Delsarte–Yudin bounds for 33 particles on the sphere S⁷ with the Hertzian repulsion max(0, 1 − r/1.7)^(5/2)

N = 33 classical particles lie on the unit sphere in ℝ⁸, and r is the chord between two. The energy E sums max(0, 1 − r/1.7)^(5/2) over all 528 pairs, and E₀ is its minimum. Particles may coincide.

Bounds are rounded outwards (lower ones down, upper ones up). Gaps and the slack on the trial come from the printed bounds.

Write max(0, 1 − r/1.7)^(5/2) as f(t), with t = x·y = 1 − r²/2. The zonal polynomials of S⁷ are P₁ = t, P₂ = (8t² − 1)/7, P₃ = (10t³ − 3t)/7, P₄ = (40t⁴ − 20t² + 1)/21, P₅ = (56t⁵ − 40t³ + 5t)/21, … By the addition theorem, each structure factor S_k = 1 + (2/33) Σ_pairs P_k(t) is a sum of squares. For h = Σ c_k P_k,
E = 544.5 c₀ − 16.5 h(1) + Σ_pairs (f − h) + 16.5 Σ_(k≥1) c_k S_k,
so E₀ ≥ 544.5 c₀ − 16.5 h(1) if h ≤ f and c₁, c₂, … ≥ 0. Numerically f = 0.0341 + 0.122 P₁ + 0.179 P₂ + 0.143 P₃ + 0.0822 P₄ + 0.0595 P₅ + 0.0476 P₆ + 0.0327 P₇ + 0.0285 P₈ + … No coefficient with 1 ≤ k ≤ 20 is below −10⁻⁵.

Linear programs find h, and interval arithmetic proves h ≤ f. The dual optimum (uncertified) gives a particle w partners at each contact point t, and its first negative S_k shows the least degree worth trying next.
degree | t (w) with w ≥ 0.01 | f(t) | lower bound | next S_k ≤ −0.002 (k ≤ 14) | seconds
1 | −0.031 (32) | 0.01 | 5.01 | S₂ = −3.5 | 0.05
2 | −1 (3), 0.069 (29) | 0, 0.017 | 8.25 | S₃ = −2.8 | 0.08
3 | −0.477 (10.5), 0.186 (21.5) | 0, 0.031 | 11.0186 | – | 0.05

The best of 300 descents has, numerically, 10 kinds of site, with t from −0.635 to 0.335. Its S_k start 9.4×10⁻⁶, 0.00041, 0.0061, 0.85, 1.8, 1.0, 0.67, 1.0. Its verified energy gives 11.0186 ≤ E₀ ≤ 11.1003. Random positions average 17.992, so the correlation energy (the amount that the upper bound saves) is 6.892. Relative to the correlation energy, the gap is 88% at degree 1, 41% at 2 and 1.2% at 3.

A short certificate is exactly
h = 0.031 + 0.1071 P₁ + 0.138 P₂ + 0.0793 P₃,
with h ≤ f proved on 33 subintervals. It has h(1) = 0.3554 against f(1) = 1, so E₀ ≥ 11.0154. Its slack on the trial is 0.0849. From unrounded values, the S_k supply 10.5% of that, including S₃ (9.4%). The table shares out the rest, assigning the trial's pairs to the nearest local minimum of f − h.
t | P₁, P₂, P₃ | f | h | pairs | share of slack
−0.479 | −0.479, 0.119, 0.048 | 0 | −3×10⁻⁷ | 95 | 14.2%
−0.431 | −0.431, 0.069, 0.07 | 2×10⁻⁶ | 6×10⁻⁷ | 72 | 6.4%
0.185 | 0.185, −0.104, −0.07 | 0.03094 | 0.03093 | 361 | 68.9%

The same h gives E₀ ≥ 0.0155N² − 0.1777N for every N.
N | lower | upper
31 | 9.3868 | 9.4477
32 | 10.1856 | 10.2595
33 | 11.0154 | 11.1003
34 | 11.8762 | 11.9721
35 | 12.768 | 12.873